The Ising ferromagnet in a field on a three-dimensional net with coordination 2, 5 and 6, from its Lee–Yang zeros

The infinite net has sites A to E in each cell (r₁,r₂,r₃). The bonds are A–A(1,0,0), A–D, A–D(0,0,−1), A–E, A–E(0,0,−1), B–B(1,0,0), B–C(0,−1,0), B–E, B–E(0,0,−1), C–D, D–D(1,0,0), E–E(1,0,0) and their translates, where a bare letter means cell 0. Relative to all spins up, each bond of unlike spins has weight u = e^(−2βJ) = 2/3, and each down spin z = e^(−2βh) = 2/3. Bound p = lim (ln Z)/N per site.

Bounds are rounded outwards (lower ones down, upper ones up), and the table's gaps come from the printed numbers.

By Lee and Yang all zeros lie at z = e^(iθ), so p is the mean of g(x) = ½ ln(1/9 + (2/3)x) over x = 2 − 2cos θ in [0, 4], and g's derivatives alternate in sign. The cluster expansion p = Σ bₖzᵏ gives cₖ = ⟨cos kθ⟩ = −k bₖ, and then ⟨x⟩ = 2 − 2c₁, ⟨x²⟩ = 6 − 8c₁ + 2c₂, and so on.

A cell has one site of coordination 2, two sites of coordination 5 and two sites of coordination 6, twelve bonds, no triangles and eight four-rings. Expanding the density of down spins on Weitz's tree of self-avoiding walks gives, per cell of five sites:
5b₁ = u² + 2u⁵ + 2u⁶, so c₁ = −644/3645
5b₂ = −(1/2)u⁴ + 2u⁵ − 2u⁷ + 2u⁸ + 4u⁹ + u¹⁰ − 4u¹¹ − 5u¹², so c₂ ≈ −0.06488
5b₃ = (1/3)u⁶ − 2u⁷ + 5u⁸ + 6u⁹ − 12u¹⁰ − 6u¹¹ + 17u¹² + 14u¹³ − 12u¹⁴ − (100/3)u¹⁵ − 18u¹⁶ + 22u¹⁷ + (62/3)u¹⁸, so c₃ ≈ −0.04833
5b₄ = (7/4)u⁸ + 2u⁹ − 13u¹⁰ + 4u¹¹ + 46u¹² − 18u¹³ − 85u¹⁴ + 20u¹⁵ + 131u¹⁶ + 28u¹⁷ − 192u¹⁸ − 206u¹⁹ + (169/2)u²⁰ + 312u²¹ + 130u²² − 142u²³ − (209/2)u²⁴, so c₄ ≈ −0.03933
5b₅ = −(19/5)u¹⁰ + 8u¹¹ + 31u¹² − 62u¹³ − 78u¹⁴ + 226u¹⁵ + 181u¹⁶ − 452u¹⁷ − 437u¹⁸ + 576u¹⁹ + 928u²⁰ − 526u²¹ − 1905u²² − 452u²³ + 2428u²⁴ + (12072/5)u²⁵ − 858u²⁶ − 2714u²⁷ − 876u²⁸ + 982u²⁹ + (2952/5)u³⁰, so c₅ ≈ −0.02544
The next cₖ are about −0.0276, −0.0221, −0.0218.

For k = 0, 1, …, the moments mₖ = ⟨xᵏ⟩ begin 1, 8578/3645, then about 7.28368, 24.6185, 86.8495, 314.249. The means of (4 − x)xᵏ begin 6002/3645, 1131842/531441, then about 4.51622, 11.6245, 33.1496. These means, and the rules and series below, use the unrounded cₖ.

A Gauss, Radau or Lobatto rule replaces the spectrum by a few weighted nodes with the same moments up to order K, fixing none, one or both ends of x's range as nodes. The others are the roots of a polynomial that is orthogonal under the weight which vanishes at those ends. The rule integrates a Hermite interpolant of g, whose remainder has one sign, so rules with a node at 0 give lower bounds and the others upper bounds.
K = 1: Lobatto gives 0.4117 g(0) + 0.5883 g(4) ≈ −0.4523 + 0.3005, so p ≥ −0.152.
   Gauss gives g(2.353), so p ≤ 0.260.
K = 2: Radau gives 0.2396 g(0) + 0.7604 g(3.095) ≈ −0.263 + 0.295, so p ≥ 0.032.
   Radau gives 0.6084 g(1.293) + 0.3916 g(4) ≈ −0.008 + 0.200, so p ≤ 0.192.
K = 3: Lobatto gives 0.1606 g(0) + 0.53438 g(2.1205) + 0.3050 g(4) ≈ −0.1764 + 0.1127 + 0.1558, so p ≥ 0.092.
   Gauss, from the roots of x² − 4.2841x + 2.7984, gives 0.4210 g(0.8041) + 0.5790 g(3.480) ≈ −0.0916 + 0.2572, so p ≤ 0.166.
K = 4: Radau, from the roots of x² − 5.1339x + 5.4284, gives 0.1161 g(0) + 0.4028 g(1.490) + 0.4811 g(3.644) ≈ −0.128 + 0.020 + 0.224, so p ≥ 0.116.
   Radau, from the roots of x² − 3.2830x + 1.5035, gives 0.3148 g(0.5502) + 0.4425 g(2.733) + 0.2427 g(4) ≈ −0.116 + 0.146 + 0.124, so p ≤ 0.154.

Gaps are relative to the last row's midpoint, p ≈ 0.140.
K | p ≥ | p ≤ | gap/p
5 | 0.127 | 0.148 | 15%
6 | 0.133 | 0.145 | 8.6%
7 | 0.1365 | 0.1427 | 4.4%
8 | 0.1381 | 0.1418 | 2.6%
These rules and 8 exact moments took 2 s. Up to K = 1 the lower rules don't beat the trivial p ≥ 0. The cluster expansion begins with about 0.1178 + 0.01442 + 0.004773 + 0.001942 ≈ 0.1389. Over a range of z, K = 8 gives:
z | p ≥ | p ≤
1/10 | 0.018009 | 0.018010
1/4 | 0.046493 | 0.046495
1/2 | 0.09917 | 0.09949
2/3 | 0.1381 | 0.1418
3/4 | 0.1575 | 0.1670
9/10 | 0.180 | 0.224

The magnetization is M = ⟨(5/9)/(1/9 + (2/3)x)⟩. That function's derivatives have the opposite signs, so the K = 8 rules swap sides and give 0.624 ≤ M ≤ 0.683. Using only |cₖ| ≤ 1 beyond order 8 would leave a gap of 0.015 in p, 4.1 times the one in the row K = 8.